³⁵Cl in the d3/2–f7/2 shell model with a quadrupole force, spin 1/2

³⁵Cl is modelled as one proton and two neutrons outside an inert ³²S core, in the finite basis of the orbits 0d3/2 and 0f7/2 at ε = 0 and 2.9 MeV. They interact only through the force −0.15 MeV·(r₁r₂/b²)² P₂(cos θ₁₂) between distinct nucleons, for oscillator orbitals of length b. Bound E, the lowest of the 6 levels with spin I = 1/2 and either parity.

Bounds are rounded outwards (lower ones down, upper ones up). Gaps come from the printed numbers.

Diagonal elements of the interaction V, in MeV:
d3/2–d3/2, J = 0…3: −0.367, −0.073, 0.221, −0.073
d3/2–f7/2, J = 2…5: −0.338, 0.113, 0.292, −0.158 (T = 0) and −0.338, 0.113, 0.292, −0.158 (T = 1)
f7/2–f7/2, J = 0…7: −0.723, −0.585, −0.338, −0.034, 0.241, 0.379, 0.241, −0.338
Between J = 0 pairs in d3/2, f7/2, V ≈ [−0.367, 0; 0, −0.723].

Average over all determinants of protons (d3/2)¹, neutrons (d3/2)². Pair counts times means of the unrounded V, isospin 0 then 1, are 1.25·(−0.073) + 1.75·0.122 for d3/2–d3/2. With Σε = 0, this centroid, taken without regard to spin, is 0.12.

H is the sum over 3 pairs of V + (ε₁ + ε₂)/2, whose lowest eigenvalues, with their (J, T), are at least −0.368 (0⁺, 1), −0.074 (1⁺, 0), −0.074 (3⁺, 0) and 0.220 (2⁺, 1). So E ≥ 3·(−0.368) ≥ −1.11.

Minimizing ⟨H⟩ over two-body density matrices that obey necessary conditions gives a lower bound. Coupled to good angular momentum, the matrix has 24 entries, with ⟨I²⟩ = 3/4 and ⟨T²⟩ ≥ 3/4. D, Q and G require ⟨O†O⟩ ≥ 0 for O = aa, a†a† and a†a, and T1 and T2 require ⟨O†O + OO†⟩ ≥ 0 for a†a†a† and a†a†a, in blocks labelled by the rank, parity and isospin of O. Where a row's optimum clearly violates a block not yet imposed, one is named.
conditions | blocks, largest size | E ≥ | gap | violated eigenvalue | time
D | 16, 2 | −0.81 | 144% | G(3⁺, 0): −0.12 | 10 ms
DQ | 32, 2 | −0.81 | 144% | G(3⁺, 0): −0.12 | 20 ms
DG | 40, 2 | −0.73 | 133% | T2(5/2⁺, 1/2): −0.018 | 20 ms
DQG | 56, 2 | −0.73 | 133% | T2(5/2⁺, 1/2): −0.018 | 30 ms
+T1 | 89, 7 | −0.73 | 133% | T2(5/2⁺, 1/2): −0.018 | 70 ms
+T2 | 128, 20 | −0.73 | 133% | – | 0.1 s
From above, diagonalization in the better parity sector (46 states, 20 ms) gives 0.23. So −0.73 ≤ E ≤ 0.23 MeV, with the lower bound from the DG row, whose own certificate isn't printed. Gaps to that upper bound are shares of 0.723 MeV, the depth of V's lowest eigenvalue.

In the trial state, the DQG certificate's squares make up its gap of 0.96 MeV (D 62%, G 38%). Of its 24 G blocks, this matters most. Listed, from unrounded values, are the lowest eigenvalue at the DQ optimum, the MeV lost if the block is dropped, and its squares' value in the trial state.
block | eigenvalue | loss | value
(3⁺, 0) | −0.12 | 0.081 | 0.36

The orbits' occupations (uncertified), and the number of pairs in the fullest J = 0 isotriplet:
optimum | d3/2 | f7/2 | pairs
DQ | 3.00 | <0.001 | 2.00
DQG | 3.00 | <0.001 | 1.73
+T1 | 3.00 | <0.001 | 1.73
+T2 | 3.00 | <0.001 | 1.70
diagonalization | 3.00 | 0 | 0

With ⟨H⟩ ≤ 0.23 added, the last rung proves that the lowest state has, on average, 2.62 to 3.00 nucleons in d3/2 and 0.00 to 0.38 in f7/2.